Weighted clusters for the mixed-spin (1, 1/2) Heisenberg model on a modulated face-centred cubic lattice, J = (0.4, 1)

Spins 1 (A sites) and 1/2 (B sites) sit on an infinite face-centred cubic lattice with a periodic pattern of couplings. Its 3D cell has four sites (A1 to A3, B), and A2(1,0,0) is A2 shifted by (1,0,0) cells. Each cell's 24 bonds form two symmetry classes:
class 1, J₁ = 0.4: A1–A2, A1–A2(1,0,0), A1–A2(0,−1,0), A1–A2(1,−1,0), A1–A3, A1–A3(1,0,0), A1–A3(0,0,−1), A1–A3(1,0,−1), A2–A3, A2–A3(0,1,0), A2–A3(0,0,−1), A2–A3(0,1,−1) (making a connected net)
class 2, J₂ = 1: A1–B, A1–B(0,−1,0), A1–B(0,0,−1), A1–B(0,−1,−1), A2–B, A2–B(−1,0,0), A2–B(0,0,−1), A2–B(−1,0,−1), A3–B, A3–B(−1,0,0), A3–B(0,−1,0), A3–B(−1,−1,0) (making a connected net)
H = Σ J Sᵢ·Sⱼ counts each bond once, with ħ = 1. Bound the ground-state energy per site, e.

Bounds are rounded outwards (lower ones down, upper ones up), and a tiny safety margin can shift even round values. Unless stated otherwise, gaps and percentages come from the printed numbers.

Let c₁, c₂ be the means of ⟨S·S⟩ over each class. Then e = 1.2 c₁ + 3c₂. Adding angular momenta shows 12c₂ ≥ −13/2 on a twelve-arm star and 3c₁ + 3c₂ ≥ −3 on a tetrahedron (B, A1, A2, A3). Multiplying by 0.15 and 0.4 and summing gives e ≥ −2.1750.

Any state bounds e from above. These repeat a unit along the given cell vectors, perhaps with commuting or disjoint gates on top, so that interval arithmetic can evaluate them on the infinite lattice.
optimized unit | repeated by | e ≤
four unentangled spins | (1,0,0) (0,1,0) (0,0,1) | −0.9125 + 10⁻⁶
four spins with 24 commuting gates exp(−iθSᶻSᶻ), one a bond, in local axes | (1,0,0) (0,1,0) (0,0,1) | −1.0909
one 11-site and one 1-site cluster | (1,1,−1) (1,0,1) (0,1,1) | −1.0091
one 11-site and one 1-site cluster joined by four 3-site gates | (1,1,−1) (1,0,1) (0,1,1) | −1.0512

For Anderson's cluster bound, spread one cell's total couplings, 4.8 for c₁ and 12 for c₂, over the matching terms in a cluster, to make an operator W. Averaged over its symmetry copies, ⟨W⟩ = 4e in the ground state, so e ≥ λ/4 for its lowest eigenvalue λ. The weights can be tuned, and other terms added with weights that cancel over equivalent places, since neither changes that average. These are six of 43 clusters tried with tuned weights, each the best trade-off of bound and simplicity in its size range, except III, picked as a weaker contrast:
I, a tetrahedron: A1, A2, A3, B
II, a class-2 bond with three of its 18 neighbours: A1, B, A2, A3, A2(1,0,0)
III, a class-1 square with two of its 26 neighbours: A1, A2, A1(0,1,0), A2(1,0,0), B, B(0,0,−1)
IV, a class-2 bond with five of its 18 neighbours: A1, B, A2, A3, A2(1,0,0), A3(1,0,0), A1(0,0,1)
V, a tetrahedron with five of its 24 neighbours: A1, A2, A3, B, B(0,−1,0), A1(0,0,1), A3(1,0,0), A2(1,0,0), A2(0,0,1)
VI, a triangle with eight of its 22 neighbours: A1, A3, B, A2, B(0,−1,0), A1(0,0,1), A3(1,0,0), A2(1,0,0), A2(0,0,1), B(−1,0,0), B(0,0,−1)

The table has certified lower bounds on e, with the number of free weights in brackets. The gap is from a row's best bound to the best trial state's energy, relative to that energy's magnitude, 1.0909.
cluster | sites | bonds by class | equal weights | tuned weights | added pair terms | added four-site terms | gap | seconds
I | 4 | 3+3 | −1.8001 | none free | none free | none free | 65% | <0.1
II | 5 | 4+4 | −2.0251 | −1.7161 (6) | −1.7052 (9) | −1.6904 (13) | 55% | 0.1
III | 6 | 4+8 | −2.2501 | none free | none free | none free | 106% | 0.1
IV | 7 | 8+6 | −1.7277 | −1.5252 (6) | −1.5062 (15) | −1.4423 (44) | 32% | 1
V | 9 | 10+11 | −1.6114 | −1.4348 (10) | −1.4261 (22) | −1.3757 (137) | 26% | 15
VI | 11 | 10+17 | −1.8032 | −1.4335 (13) | −1.4208 (30) | not run | 30% | 16
On V, tuned weights close 34% of the gap from −1.6114, added pair terms 1.7% and added four-site terms 9.7%. The 5 sites of II beat the 6 of III by 0.5597.

Number the sites of V from 1 to 9. Each row's terms share its weight evenly.
for | terms | equal weight | mean in a ground state of that W | tuned weight
c₁ | 1–2, 2–3 | 0.96 | −1.076 | 1.11
c₁ | 1–3 | 0.48 | 0.209 | 0.56
c₁ | 1–7, 3–6 | 0.96 | −0.526 | 1.05
c₁ | 1–8, 3–9 | 0.96 | −0.967 | 1.03
c₁ | 6–7 | 0.48 | −1.233 | 0.19
c₁ | 6–9, 7–8 | 0.96 | −0.580 | 0.86
c₂ | 1–4, 3–4 | 24/11 | 0.248 | 4.42
c₂ | 1–5, 3–5 | 24/11 | −0.539 | 0.12
c₂ | 2–4 | 12/11 | −0.516 | 1.27
c₂ | 4–6, 4–7 | 24/11 | −0.039 | 3.35
c₂ | 4–8, 4–9 | 24/11 | −0.559 | 2.81
c₂ | 5–6, 5–7 | 24/11 | −0.196 | 0.03
Equal weights let c₂ be −0.559 on 4–8 but 0.248 on the equivalent 1–4. Tuning gives these two terms the weights 1.4 and 2.2, and both means become −0.258 in a mixture of the tuned W's lowest states. For total Sᶻ = 1, 2, 3, 4, 5, W's lowest levels are −5.7414, −5.7414, −5.7414, −5.6661, −5.0603, and no other sector goes below the least of them. With these rounded weights, interval Cholesky factorization proves W ≥ −5.7415, so e ≥ −1.4354. The table's −1.4348 comes from a separate certificate, with the weights tuned to seven decimals.

That optimum still tells apart operators that the lattice makes equivalent. Added terms equalize the sets (a) and (b) in turn, each the best of up to four tried, using seven of the twelve further free weights.
set | added terms | mean just before its turn | weight
(a) | (S·S)² on 1–2, 2–3 | 1.925 | 0.023
(a) | (S·S)² on 1–3 | 1.647 | −0.042
(a) | (S·S)² on 1–7, 3–6 | 1.680 | −0.038
(a) | (S·S)² on 1–8, 3–9 | 1.669 | 0
(a) | (S·S)² on 6–7 | 1.639 | −0.008
(a) | (S·S)² on 6–9, 7–8 | 2.317 | 0.065
(b) | (S·S)² on 1–9, 3–8 | 1.251 | 0.08
(b) | (S·S)² on 2–6, 2–7 | 1.228 | 0.01
(b) | (S·S)² on 6–8, 7–9 | 1.183 | −0.09
The twelve earlier weights are now 1.088, 0.621, 0.976, 0.981, 0.18, 0.954, 4.458, 0.253, 1.296, 3.235, 2.703, 0.055. With this rounding, W ≥ −5.7073, so e ≥ −1.4269, a gain of 0.0085. With unrounded weights, the two steps bring 89% and 11% of the gain. The table's −1.4261 comes from a separate certificate, with all 22 free weights tuned to seven decimals.

The best lower bound is the table's entry for V with added four-site terms, whose certificate isn't printed. So −1.3757 ≤ e ≤ −1.0909, which is 0.1784 to 0.4632 below the unentangled state's −0.9125.
uncertified mean | optimum of cluster V | best trial state | difference × coefficient in e
c₁ | −0.5477 | −0.3483 | 0.2393
c₂ | −0.2395 | −0.2243 | 0.0456
The last column adds up to 0.2849, which differs from cluster V's gap of 0.2848 owing to rounding.

Retuning cluster V, without added terms, at other values of J₁ gives these bounds, beside its uncertified means:
J₁ | e ≥ | c₁ | c₂
−0.2 | −2.3143 | 1.00 | −0.57
0 | −1.7143 | 1.00 | −0.57
0.2 | −1.2033 | 0.11 | −0.42
0.6 | −1.7990 | −0.65 | −0.21
0.8 | −2.2025 | −0.69 | −0.18
1.2 | −3.0517 | −0.72 | −0.15
Used as a trial state at another J₁, the original ground state has energy e + (3c₁)(J₁ − 0.4), which can't be below that row's bound. Since e ≤ −1.0909, J₁ = 1.2 gives c₁ ≥ (−3.0517 + 1.0909)/2.4 ≥ −0.817 and J₁ = 0.2 gives c₁ ≤ (−1.2033 + 1.0909)/(−0.6) ≤ 0.188.